Moment hierarchy for the mixed-spin (1, 1/2) Heisenberg model on the bond-decorated diamond lattice

Spins 1 (A sites) and 1/2 (B sites) sit on the infinite diamond lattice with an extra site on every bond. Its 3D cell has six sites (A1, A2, B1 to B4), and B4(1,0,0) is B4 shifted by (1,0,0) cells. Each cell's eight bonds are equivalent, with J = 1: A1–B1, A1–B2, A1–B3, A1–B4(1,0,0), A2–B1, A2–B2(0,−1,0), A2–B3(0,0,1), A2–B4.
H = Σ J Sᵢ·Sⱼ counts each bond once, with ħ = 1. Bound the ground-state energy per site, e.

Bounds and proved ranges are rounded outwards (lower ends down, upper ends up). Gaps and percentages come from the printed numbers.

Let c be the mean of ⟨S·S⟩ over the bonds. Then e = (4/3)c. Squares give a first bound. Their four-spin terms cancel by S×S = iS, and an unbonded pair is given its extreme S·S.
Let S be A1's spin, and L the sum over B1, B2, B3, B4(1,0,0). For U = −3S − L + iS×L and V = 3 + S·L,
  0 ≤ U†·U + V² = 27 + 15S·L + 3L².
On average S·L = 4c and L² ≤ 6, so 60c ≥ −45.
Multiplying by 1/45 gives e ≥ −1.0000.

Any state bounds e from above. These repeat a unit along the given cell vectors, perhaps with commuting or disjoint gates on top, so that interval arithmetic can evaluate them on the infinite lattice.
optimized unit | repeated by | e ≤
six unentangled spins | (1,0,0) (0,1,0) (0,0,1) | −0.6666
six spins with 8 commuting gates exp(−iθSᶻSᶻ), one a bond, in local axes | (1,0,0) (0,1,0) (0,0,1) | −0.8526
one 12-site cluster | (1,0,0) (1,−1,1) (0,1,1) | −0.8194
two 12-site clusters joined by three 4-site and three 3-site gates | (1,1,1) (1,−1,1) (1,−1,−1) | −0.8867

The matrix ⟨P†Q⟩ over any list of operators is positive semidefinite in every state. A ground state averaged over symmetries keeps its energy, so entries can be equated under translations and 48 point operations, and many vanish or coincide by spin symmetries and time reversal. Optimizing over the remaining entries, or moments, is a semidefinite program, whose dual certificate is verified in interval arithmetic. Lists are centred on A1 and B1, with 1 included, and reach is the sum of an operator's sites' distances from the centre, in bonds. For example, with A1, B1, B2 as sites 0 to 2, the matrix's real part, summed over components, includes
P \ Q | S₀ | S₁ | S₂ | iS₀×S₁ | iS₀×S₂
S₀ | 2 | c | c | −c | −c
S₁ | c | 3/4 | ⟨S₁·S₂⟩ | c | 0
S₂ | c | ⟨S₁·S₂⟩ | 3/4 | 0 | c
iS₀×S₁ | −c | c | 0 | 1 − (1/2)c | 2⟨S₁·S₂⟩ − Re⟨(S₀·S₁)(S₀·S₂)⟩
iS₀×S₂ | −c | 0 | c | 2⟨S₁·S₂⟩ − Re⟨(S₀·S₁)(S₀·S₂)⟩ | 1 − (1/2)c

rung | operators added (how many at each centre) | moments | e ≥ | relative gap to −0.8867 | seconds
1 | Sᵢ to reach 1 (5+3) | 3 | −1.6330 | 84% | <0.1
2 | Sᵢ to reach 7 (153+129) | 109 | −1.6330 | 84% | 0.2
3 | Sᵢ·Sⱼ on bonds to reach 15 (224+224) | 302 | −1.1241 | 27% | 1
4 | Sᵢ×Sⱼ on bonds to reach 9 (68+50) | 406 | −0.9411 | 6.1% | 2
5 | rank-2 SᵢSⱼ on bonds to reach 13 (164+146) | 566 | −0.9411 | 6.1% | 4
6 | products of spins two steps apart to reach 4 (66+57) | 999 | −0.9336 | 5.3% | 7
7 | three-spin products to reach 5 (40+52) | 1274 | −0.9201 | 3.8% | 7
8 | Sᵢ×Sⱼ on bonds to reach 15 (224+224); rank-2 SᵢSⱼ on bonds to reach 15 (224+224); products of spins two steps apart to reach 6 (138+111); three-spin products to reach 6 (88+76) | 1927 | −0.9171 | 3.4% | 29
Rank 2 is the symmetric traceless part of the tensor product, and pairs two steps apart get all three products. Three-spin products live on connected triples, as Sᵢ(Sⱼ·Sₖ) and Sᵢ·(Sⱼ×Sₖ). The levels of a two-arm star require 2c ≥ −1.5, but rungs 1, 2 and 3 have −2.450, −2.450 and −1.686. Rung 4 has −1.412.

Starting from rung 7's −0.9201, each group of operators is either dropped or extended by one shell, and the extensions' gains were used to choose rung 8:
operators | e ≥ if dropped | next reach (how many) | moments | e ≥ if extended
Sᵢ | −0.9395 | 8 (195+207) | 1433 | −0.9198
Sᵢ·Sⱼ on bonds | −0.9214 | not run | – | –
Sᵢ×Sⱼ on bonds | −0.9419 | 11 (104+104) | 1274 | −0.9190
rank-2 SᵢSⱼ on bonds | −0.9201 | 15 (224+224) | 1481 | −0.9201
products of spins two steps apart | −0.9242 | 6 (138+111) | 1508 | −0.9191
three-spin products | −0.9336 | 6 (88+76) | 1478 | −0.9183
Dropping Sᵢ×Sⱼ on bonds costs most, 0.0218 or 65% of that rung's gap. Of the extensions that were run, that of three-spin products gains most, 0.0018 or 5.4% of that rung's gap. Adding Sᵢ·Sⱼ on bonds gained 0.5089 at first, but only 0.0013 of that is lost by dropping them now.

Rung 8 raises the −1.0000 worked out above to −0.9171, with a separate certificate that isn't printed. So −0.9171 ≤ e ≤ −0.8867, which is 0.2201 to 0.2505 below the unentangled state's −0.6666. Quantum Monte Carlo on 1296 sites at temperature 1/20 gives an uncertified −0.8941 ± 0.0001, 76% of the way from the lower bound to the upper. Minimizing and maximizing a mean under rung 7 and e ≤ −0.8867 bounds it too.
symmetry-averaged mean | rung 8, uncertified | proved range
S·S on A1–A2 (2 steps) | 0.705 | 0.409 to 0.903
S·S on A1–B4 (3 steps) | −0.323 | −0.471 to −0.128
S·S on A1–A1(1,0,0) (4 steps) | 0.584 | 0.026 to 0.925 (valid, but the solve stopped short)